Delsarte–Yudin bounds for 62 particles on the sphere S³ with the double-Gaussian potential exp(−2.5r²) − 0.25 exp(−0.625r²)

N = 62 classical particles lie on the unit sphere in ℝ⁴, and r is the chord between two. The energy E sums exp(−2.5r²) − 0.25 exp(−0.625r²) over all 1891 pairs, and E₀ is its minimum. Particles may coincide.

Bounds are rounded outwards (lower ones down, upper ones up). Gaps and the slack on the trial come from the printed bounds, and shares of the slack are rounded so that they add up.

Write exp(−2.5r²) − 0.25 exp(−0.625r²) as f(t), with t = x·y = 1 − r²/2. The zonal polynomials of S³ are P₁ = t, P₂ = (4t² − 1)/3, P₃ = 2t³ − t, P₄ = (16t⁴ − 12t² + 1)/5, P₅ = (16t⁵ − 16t³ + 3t)/3, … By the addition theorem, each structure factor S_k = 1 + (1/31) Σ_pairs P_k(t) is a sum of squares. For h = Σ c_k P_k,
E = 1922 c₀ − 31 h(1) + Σ_pairs (f − h) + 31 Σ_(k≥1) c_k S_k,
so E₀ ≥ 1922 c₀ − 31 h(1) if h ≤ f and c₁, c₂, … ≥ 0. Numerically f = −0.0210 + 0.0869 P₁ + 0.204 P₂ + 0.208 P₃ + 0.143 P₄ + 0.0765 P₅ + 0.0338 P₆ + 0.0128 P₇ + 0.00422 P₈ + … No coefficient with 1 ≤ k ≤ 20 is below −10⁻⁵.

Linear programs find h, and interval arithmetic proves h ≤ f. The dual optimum (uncertified) gives a particle w partners at each contact point t, and its first negative S_k shows the least degree worth trying next.
degree | t (w) with w ≥ 0.01 | f(t) | lower bound | next S_k ≤ −0.002 (k ≤ 20) | seconds
1 | 0.261 (61) | −0.074 | −140.8 | S₂ = −14 | 0.01
2 | −1 (8.9), 0.328 (52.1) | −0.02, −0.073 | −123.9 | S₃ = −21 | 0.01
3 | −0.514 (29.9), 0.461 (31.1) | −0.037, −0.06 | −92.3 | S₄ = −10 | 0.05
4 | −1 (4.2), −0.299 (33.3), 0.558 (23.5) | −0.02, −0.048, −0.034 | −76.9 | S₅ = −11 | 0.06
5 | −0.721 (14.5), −0.045 (29.7), 0.641 (16.8) | −0.029, −0.062, 0.007 | −66.98 | S₆ = −5.9 | 0.05
7 | −0.83 (7.3), −0.379 (19.8), 0.194 (22.1), 0.702 (11.8) | −0.025, −0.044, −0.074, 0.053 | −63.458 | S₈ = −1.5 | 0.05
9 | −1 (0.71), −0.757 (9), −0.317 (19.2), 0.221 (20.7), 0.707 (11.4) | −0.02, −0.028, −0.047, −0.074, 0.058 | −63.3810 | S₁₁ = −2.5 | 0.04
12 | −1 (0.38), −0.817 (6.4), −0.484 (11.3), −0.194 (12.6), 0.241 (19.1), 0.708 (11.2) | −0.02, −0.026, −0.039, −0.054, −0.074, 0.059 | −63.3676 | S₁₃ = −2.5 | 0.06
20 | −1 (0.15), …, −0.336 (9.1), 0.025 (9.7), 0.279 (14.7), 0.71 (11) | −0.02, …, −0.046, −0.066, −0.074, 0.061 | −63.3594 | – | 0.1

The best of 300 descents has, numerically, 32 kinds of site, with t from −0.961 to 0.775. Its S_k start 3×10⁻⁷, 1.4×10⁻⁵, 1.8×10⁻⁵, 0.00014, 0.0014, 0.0046, 0.028, 0.48. Its verified energy gives −63.3594 ≤ E₀ ≤ −63.2895. Random positions average −39.65, so the correlation energy (the amount that the upper bound saves) is 23.64. Relative to the correlation energy, the gap is 328% at degree 1, 256% at 2, 123% at 3, 58% at 4, 16% at 5, 0.71% at 7, 0.39% at 9, 0.33% at 12 and 0.30% at 20.

A short certificate is exactly
h = −0.02135 + 0.08564 P₁ + 0.20188 P₂ + 0.20411 P₃ + 0.13859 P₄ + 0.07185 P₅ + 0.02942 P₆ + 0.00918 P₇ + 0.00176 P₈,
with h ≤ f proved on 19 subintervals. It has h(1) = 0.72108 against f(1) = 0.75, so E₀ ≥ −63.3882. Its slack on the trial is 0.0987. From unrounded values, the S_k supply 42.9% of that, including S₅ (3.1%), S₆ (4.2%), S₇ (8.0%) and S₈ (26.8%). The table shares out the rest, assigning the trial's pairs to the nearest local minimum of f − h.
t | P₁, P₂, P₃, P₄, P₅, P₆, P₇, P₈ | f | h | pairs | share of slack
−1 | −1, 1, −1, 1, −1, 1, −1, 1 | −0.020476 | −0.020480 | 46 | 2.0%
−0.76 | −0.76, 0.437, −0.118, −0.119, 0.229, −0.214, 0.112, 0.014 | −0.027550 | −0.027551 | 233 | 3.5%
−0.321 | −0.321, −0.196, 0.255, −0.013, −0.163, 0.099, 0.066, −0.115 | −0.046599 | −0.046600 | 583 | 7.6%
0.223 | 0.223, −0.267, −0.201, 0.089, 0.167, 0.001, −0.125, −0.05 | −0.074105 | −0.074111 | 664 | 18.6%
0.706 | 0.706, 0.331, −0.002, −0.201, −0.235, −0.141, 0.002, 0.112 | 0.056810 | 0.056803 | 365 | 25.4%

The same h gives E₀ ≥ −0.010675N² − 0.36054N for every N.
N | lower | upper
60 | −60.063 | −59.934
61 | −61.715 | −61.594
62 | −63.3882 | −63.2895
63 | −65.0831 | −64.9961
64 | −66.800 | −66.695